A ground-state bootstrap for a spin-½ chain of period two with XYY, XZ and ZX terms

Each cell n ∈ ℤ has two spins ½, with Pauli matrices (Xₙ, Yₙ, Zₙ) and (X′ₙ, Y′ₙ, Z′ₙ), and

H = Σₙ [X′ₙYₙ₊₁Y′ₙ₊₁ + 2 X′ₙZₙ₊₁ + Z′ₙXₙ₊₁ − ZₙX′ₙ].

Without a trial state, bound ⟨ZₙX′ₙ⟩ and the energy per cell, e, in every translation-invariant ground state.

Bounds are rounded outwards (lower ones down, upper ones up). Widths and percentages come from the printed bounds.

A ground state is stationary and no local operator A can lower its energy, so ⟨[H, A]⟩ = 0 and ⟨A†[H, A]⟩ ≥ 0. For example,

[H, Xₙ] = 2i(2X′ₙ₋₁Yₙ − YₙX′ₙ − X′ₙ₋₁ZₙY′ₙ),
[H, Zₙ] = 2i(−Z′ₙ₋₁Yₙ + X′ₙ₋₁XₙY′ₙ),
[H, X′ₙ] = 2i(Y′ₙXₙ₊₁ − X′ₙ₋₁YₙZ′ₙ),
[H, Z′ₙ] = 2i(ZₙY′ₙ − 2Y′ₙZₙ₊₁ + X′ₙ₋₁YₙX′ₙ − Y′ₙYₙ₊₁Y′ₙ₊₁).

A semidefinite program over locally translation-invariant density matrices on five spins (ordered 1, 1′, 2, …) gives only ⟨ZₙX′ₙ⟩ ≥ −1. Each line adds one equation, or the real part of one inequality, rescaled and with its strings translated to the origin. It was picked for its gain and brevity, from up to 12 violated ones tried at that step. Its value at the previous optimum and the program's new bound follow.
- A = X′₁ − 2iY′₁X₂: ⟨8Z₁X′₁ − 5Z′₁X₂ − X′₁Y₂Y′₂⟩ ≥ 4 (was −8.00), and now ⟨ZₙX′ₙ⟩ ≥ −0.135.
- A = Z₁Y′₁X₂: ⟨Z₁X′₁ + Z′₁X₂ − X′₁X₂X₃ + Z₁Y′₁Y₂X′₂ + Z′₁Y₂Y′₂X₃⟩ = 0 (was −1.10), and now ⟨ZₙX′ₙ⟩ ≥ −0.089.
- A = 2X₂ − iX′₁Y₂ − iY′₁Z₂: ⟨6Z₁X′₁ − 12X′₁Z₂ + 4Y′₁Y₂ + 8Z′₁X₂ + 4X′₁X′₂ − 5X′₁Y₂Y′₂⟩ ≥ 8 (was −4.85), and now ⟨ZₙX′ₙ⟩ ≥ −0.052.
- A = X′₁ − iY′₁X₂: ⟨2Z₁X′₁ − 2Z′₁X₂ − X′₁Y₂Y′₂⟩ ≥ 2 (was 1.88), and now ⟨ZₙX′ₙ⟩ ≥ −0.028.

Starting afresh from ⟨ZₙX′ₙ⟩ ≤ 1:
- A = Z₁Y′₁X₂: ⟨Z₁X′₁ + Z′₁X₂ − X′₁X₂X₃ + Z₁Y′₁Y₂X′₂ + Z′₁Y₂Y′₂X₃⟩ = 0 (was 1.00), and now ⟨ZₙX′ₙ⟩ ≤ 0.948.
- A = Y′₁Z₂Z′₂Z₃: ⟨2Y′₁Z₂Y′₂ + Y′₁Z₂Y₃ − Y′₁Y′₂Z₃ − 2Z′₁Z′₂Z₃ + Z′₁X₂X′₂Z₃ + Z₁Z′₁Z₂Z′₂Z₃⟩ = 0 (was −0.50), and now ⟨ZₙX′ₙ⟩ ≤ 0.944.
- A = Y₁X₂: ⟨X₁X′₁X₂ + 2Y₁X′₁Y₂ − Y₁Y₂X′₂ − 2X′₁X₂X₃ + Z′₁Z₂X₃ − Y₁X′₁Z₂Y′₂⟩ = 0 (was −0.42), and now ⟨ZₙX′ₙ⟩ ≤ 0.940.
- A = Z′₁ + 2iY′₁Z₂: ⟨5Z₁X′₁ − 10X′₁Z₂ + 4Z₁Z₂ − 2X′₁Y₂Y′₂⟩ ≥ 8 (was 6.40), and now ⟨ZₙX′ₙ⟩ ≤ 0.938.

Starting afresh from e ≤ 3.478:
- A = Y′₁ − iZ′₁Z₂: ⟨Z₁X′₁ − 2X′₁Z₂ − Y′₁Y₂ − Z′₁X₂ + Z₁Z₂ − X′₁Y₂Y′₂⟩ ≥ 2 (was −4.72), and now e ≤ −0.666.
- A = 2X′₁ − Z₂ − 2iY′₁X₂: ⟨8Z₁X′₁ + 4X′₁Z₂ + 4Y′₁Y₂ − 9Z′₁X₂ − 5X′₁Y₂Y′₂⟩ ≥ 8 (was −17.99), and now e ≤ −1.162.
- A = 2X₂ − 2iX′₁Y₂ − iY′₁Z₂: ⟨9Z₁X′₁ − 18X′₁Z₂ + 8Y′₁Y₂ + 8Z′₁X₂ + 8X′₁X′₂ − 8X′₁Y₂Y′₂⟩ ≥ 16 (was 1.15), and now e ≤ −1.607.

The state may be averaged over complex conjugation and over the Pauli strings that commute with H, which settles many equations. With the remaining ones that fit the window (for single strings A within it), and the inequalities of all A on k adjacent spins, the bounds are as follows. Widths are those of e, relative to the estimate |e| ≈ 3.38043 from the trial state below.

spins | k | equations | ⟨ZₙX′ₙ⟩ | e | width / |e| | time
4 | 1 | 2 | −1 to 1 | −3.651 to 0.001 | 108% | 0.08 s
5 | 2 | 8 | 0.087 to 0.923 | −3.464 to −2.819 | 19% | 0.2 s
6 | 3 | 26 | 0.194 to 0.799 | −3.4393 to −3.147 | 8.6% | 3 s

A matrix-product state of bond dimension 32 has ⟨ZₙX′ₙ⟩ = 0.6764 and proves e ≤ −3.38043. On six spins:

conditions | ⟨ZₙX′ₙ⟩
equations only | −0.912 to 0.912
equations, k = 1 | −0.902 to 0.912
equations, k = 2 | 0.113 to 0.889
equations, k = 3 | 0.194 to 0.799
e ≤ −3.38043 only | 0.412 to 0.886
equations, k = 3, e ≤ −3.38043 | 0.523 to 0.782

The interval from commutators, of width 0.605, is 1.3 times wider than the one from the trial energy, of width 0.474. On six spins positivity alone gives e ≥ −3.4400, and commutators raise that to −3.4393, closing about 1% of its gap to −3.38043. Without a trial state, the best bounds are 0.194 ≤ ⟨ZₙX′ₙ⟩ ≤ 0.799 and −3.4393 ≤ e ≤ −3.147. They come from the first table's row for six spins. The programs' certificates are not printed.